Building Bazley's bound for ¹Σ⁺, ³Σ⁺ and ³Π in LiHeH₂⁵⁺ (line, R = 0.8 bohr)

Two electrons move in the continuum around fixed nuclei: Li, H(1), He and H(2) lie on a line in that order, with spacing R, where R = 0.8. In atomic units Ĥ = h₁ + h₂ + 1/r₁₂, with h = −∇²/2 − 3/r_Li − 1/r_H(1) − 2/r_He − 1/r_H(2). Energies omit the nuclear repulsion, 2·2/0.8 + 3/0.8 + 1/1.6 + 6/1.6 + 3/2.4 = 14.375. The point group is C∞v, of whose rotations about the z axis only multiples of 45° are used to sort the states. In each of the sectors ¹Σ⁺ (totally symmetric), ³Σ⁺ and ³Π (transforming like x), the levels are E₀ ≤ E₁ ≤ …, with each multiplet counted once. Which configurations carry the lower bound on E₀?

Bounds are rounded outwards (lower ones down, upper ones up). Gaps and percentages come from the printed numbers.

The states of h below −1.57 are counted by the eigenvalues above 1 of its Birman–Schwinger kernel. Expanding that in 1540 Sturmians, with a bound on the rest, shows that eigenvalue number 19 is at most 0.974, so there are only 18: 8×σ + 4×π + δ. Gaussian orbitals |i⟩ approximate those, and 3×π + 5×σ + δ more, marked °, allow for correlation. Bounds on their residuals prove h ≥ Σ eᵢ|i⟩⟨i| − 1.57(1 − P), where P projects on all 31. These are the main ones used below, with their radius about the centre of charge, their mean inverse distance from each kind of centre (which shows where they sit) and their e:

orbital | √⟨r²⟩ | ⟨1/r_Li⟩ | ⟨1/r_H(1)⟩ | ⟨1/r_He⟩ | ⟨1/r_H(2)⟩ | e
1σ | 0.946 | 2.73 | 1.50 | 0.79 | 0.48 | −7.608
2σ | 0.966 | 1.01 | 1.27 | 2.10 | 1.08 | −6.120
3σ | 1.32 | 1.00 | 1.28 | 1.10 | 1.17 | −3.865
1π | 1.33 | 0.85 | 0.95 | 0.79 | 0.56 | −3.631
4σ | 1.9 | 0.80 | 0.70 | 0.63 | 0.45 | −2.938
5σ | 2.1 | 0.67 | 0.67 | 0.85 | 0.71 | −2.663
2π | 1.8 | 0.70 | 0.68 | 0.73 | 0.64 | −2.646
6σ | 2.4 | 0.64 | 0.68 | 0.61 | 0.67 | −1.984
3π | 2.7 | 0.47 | 0.53 | 0.47 | 0.39 | −1.928
8σ | 3.3 | 0.43 | 0.41 | 0.39 | 0.31 | −1.608
5π° | 1.8 | 0.84 | 0.84 | 1.00 | 0.69 | −1.366
9σ° | 1.9 | 0.97 | 0.91 | 1.63 | 0.76 | −1.301
6π° | 2.0 | 0.78 | 1.10 | 0.82 | 0.52 | −0.775
10σ° | 1.9 | 1.51 | 1.76 | 0.80 | 0.58 | −0.671
12σ° | 2.1 | 1.70 | 0.91 | 1.18 | 0.53 | −0.273

Without repulsion a configuration has its bare energy, the sum of its e. A state with an electron outside P is only known to lie above −7.608 − 1.57 = −9.178, a ceiling on every bound from these orbitals. Bazley's projection restores part of the repulsion: by Cauchy–Schwarz, 1/r₁₂ is at least the operator that is (Q r₁₂ Q)⁻¹ on a set Q of configurations and 0 elsewhere, so that replacement lowers every level. A bound is set either by an eigenvalue of the matrix inside Q or by something left outside. Q starts from the lowest configuration. Each later step adds the lowest one outside if that holds the bound down, and otherwise the one that gains most at that step. The first few give a certificate: with their bare energies D on a diagonal and a rounded matrix M ≥ Q r₁₂ Q, completing squares in D + M⁻¹ − x leaves as many negative ones as there are eigenvalues below x. That is done with the exact M⁻¹ and shown rounded, without terms under 0.0005, and rounding M and x can leave it a little below the table's row for the same configurations. The conclusions use each table's last row, and not these short certificates.

¹Σ⁺ has 13·14/2 (σ⊗σ) + 7·8/2 (π⊗π) + 2·3/2 (δ⊗δ) = 122 configurations. From above, 256 correlated Gaussians give −13.7381, which leaves 1.4779 to recover from bare (1σ)².

added to Q | its bare energy | bound set by | E₀ ≥ | recovered
(1σ)² | −7.608 − 7.608 = −15.216 | Q's matrix | −13.988 | 83.1%
1σ 4σ | −7.608 − 2.938 = −10.546 | Q's matrix | −13.968 | 84.4%
(2σ)² | −6.120 − 6.120 = −12.240 | Q's matrix | −13.949 | 85.7%
1σ 2σ | −7.608 − 6.120 = −13.728 | Q's matrix | −13.936 | 86.6%
1σ 12σ° | −7.608 − 0.273 = −7.881 | Q's matrix | −13.924 | 87.4%
1σ 8σ | −7.608 − 1.608 = −9.216 | Q's matrix | −13.913 | 88.2%
1σ 5σ | −7.608 − 2.663 = −10.271 | Q's matrix | −13.905 | 88.7%
all 122 |  | Q's matrix | −13.817 | 94.7%

For the first three, with x = −13.951:

rows of M | rows of M⁻¹, to four decimals | diagonal of D + M⁻¹ − x
0.815  −0.168  −0.139 | 1.2806  0.1222  0.1665 | 0.0156
−0.168  1.785  −0.018 | 0.1222  0.5720  0.0252 | 3.9770
−0.139  −0.018  1.082 | 0.1665  0.0252  0.9460 | 2.6570

The quadratic form is about 3.977(v₂ + 0.031v₁ + 0.006v₃)² + 2.657(v₃ + 0.062v₁)² + 0.0015v₁². Outside Q nothing is below 1σ 2σ at −13.728, so E₀ ≥ −13.951, against the table's −13.949.

³Σ⁺ has 13·12/2 (σ⊗σ) + 7·6/2 (π⊗π) + 2·1/2 (δ⊗δ) = 100 configurations. From above, 256 correlated Gaussians give −13.0256, which leaves 0.7024 to recover from bare 1σ 2σ.

added to Q | its bare energy | bound set by | E₀ ≥ | recovered
1σ 2σ | −7.608 − 6.120 = −13.728 | Q's matrix | −13.095 | 90.1%
2σ 3σ | −6.120 − 3.865 = −9.985 | Q's matrix | −13.079 | 92.4%
1σ 3σ | −7.608 − 3.865 = −11.473 | Q's matrix | −13.065 | 94.4%
2σ 5σ | −6.120 − 2.663 = −8.783 | Q's matrix | −13.062 | 94.8%
2σ 9σ° | −6.120 − 1.301 = −7.421 | Q's matrix | −13.060 | 95.1%
2σ 6σ | −6.120 − 1.984 = −8.104 | Q's matrix | −13.058 | 95.4%
2σ 10σ° | −6.120 − 0.671 = −6.791 | Q's matrix | −13.057 | 95.5%
all 100 |  | Q's matrix | −13.038 | 98.2%

For the first three, with x = −13.066:

rows of M | rows of M⁻¹, to four decimals | diagonal of D + M⁻¹ − x
1.581  −0.279  −0.287 | 0.6711  0.1080  0.1074 | 0.0091
−0.279  1.582  0.152 | 0.1080  0.6552  −0.0418 | 3.7362
−0.287  0.152  1.641 | 0.1074  −0.0418  0.6320 | 2.2250

The quadratic form is about 3.736(v₂ + 0.029v₁ − 0.011v₃)² + 2.225(v₃ + 0.049v₁)² + 0.0006v₁². Outside Q nothing is below 1σ 4σ at −10.546, so E₀ ≥ −13.066, against the table's −13.065.

³Π has 13·7 (σ⊗π) + 7·2 (π⊗δ) = 105 configurations. From above, 256 correlated Gaussians give −10.4984, which leaves 0.7406 to recover from bare 1σ 1π.

added to Q | its bare energy | bound set by | E₀ ≥ | recovered
1σ 1π | −7.608 − 3.631 = −11.239 | Q's matrix | −10.576 | 89.5%
1σ 3π | −7.608 − 1.928 = −9.536 | Q's matrix | −10.564 | 91.1%
1σ 6π° | −7.608 − 0.775 = −8.383 | Q's matrix | −10.555 | 92.4%
1π 4σ | −3.631 − 2.938 = −6.569 | Q's matrix | −10.549 | 93.2%
2σ 2π | −6.120 − 2.646 = −8.766 | Q's matrix | −10.544 | 93.8%
1σ 2π | −7.608 − 2.646 = −10.254 | Q's matrix | −10.540 | 94.4%
1σ 5π° | −7.608 − 1.366 = −8.974 | Q's matrix | −10.537 | 94.8%
all 105 |  | Q's matrix | −10.512 | 98.2%

For the first three, with x = −10.556:

rows of M | rows of M⁻¹, to four decimals | diagonal of D + M⁻¹ − x
1.509  −0.311  −0.152 | 0.6939  0.1058  0.0936 | 0.0109
−0.311  2.635  −0.673 | 0.1058  0.4337  0.1631 | 1.4537
−0.152  −0.673  1.888 | 0.0936  0.1631  0.5953 | 2.7683

The quadratic form is about 2.768(v₃ + 0.034v₁ + 0.059v₂)² + 1.444(v₂ + 0.069v₁)² + 0.0008v₁². Outside Q nothing is below 1σ 2π at −10.254, so E₀ ≥ −10.556, against the table's −10.555.

Taking out of the full Q every configuration with an orbital of one symmetry lowers the bounds by:

orbitals | ¹Σ⁺ | ³Σ⁺ | ³Π
σ | 1.399 (to bare (1σ)²) | 0.690 (to bare 1σ 2σ) | 0.727 (to bare 1σ 1π)
π | 0.029 | 0.004 | 0.727 (to bare 1σ 1π)
δ | 0.001 | under 0.001 | 0.006

The full bounds took 21 s. In the vector that attains each (uncertified), the slack comes from the projected repulsion and from replacing h by e. Those two parts reach from the unrounded bound up to that vector's own true energy, and so need not add up to the gap to the Gaussians' upper bound. That gap is also given relative to the ionization energy (the ion's ground energy, from a separate trial function, less this level's upper bound: −7.604 + 13.738 = 6.134 for ¹Σ⁺, −7.604 + 13.025 = 5.421 for ³Σ⁺, −7.604 + 10.498 = 2.894 for ³Π).

sector | leading weights | true − projected repulsion | ⟨h₁ + h₂⟩ − bare | gap
¹Σ⁺ | (1σ)² 0.909, 1σ 2σ 0.079, (2σ)² 0.0054 | 1.3119 − 1.2312 = 0.0807 | 0.0104 | 0.0789 (1.3%)
³Σ⁺ | 1σ 2σ 0.994, 1σ 3σ 0.0034, 2σ 3σ 0.0011 | 0.6778 − 0.6739 = 0.0039 | 0.0091 | 0.0124 (0.23%)
³Π | 1σ 1π 0.974, 1σ 2π 0.016, 1σ 3π 0.0061 | 0.6972 − 0.6898 = 0.0074 | 0.0074 | 0.0136 (0.47%)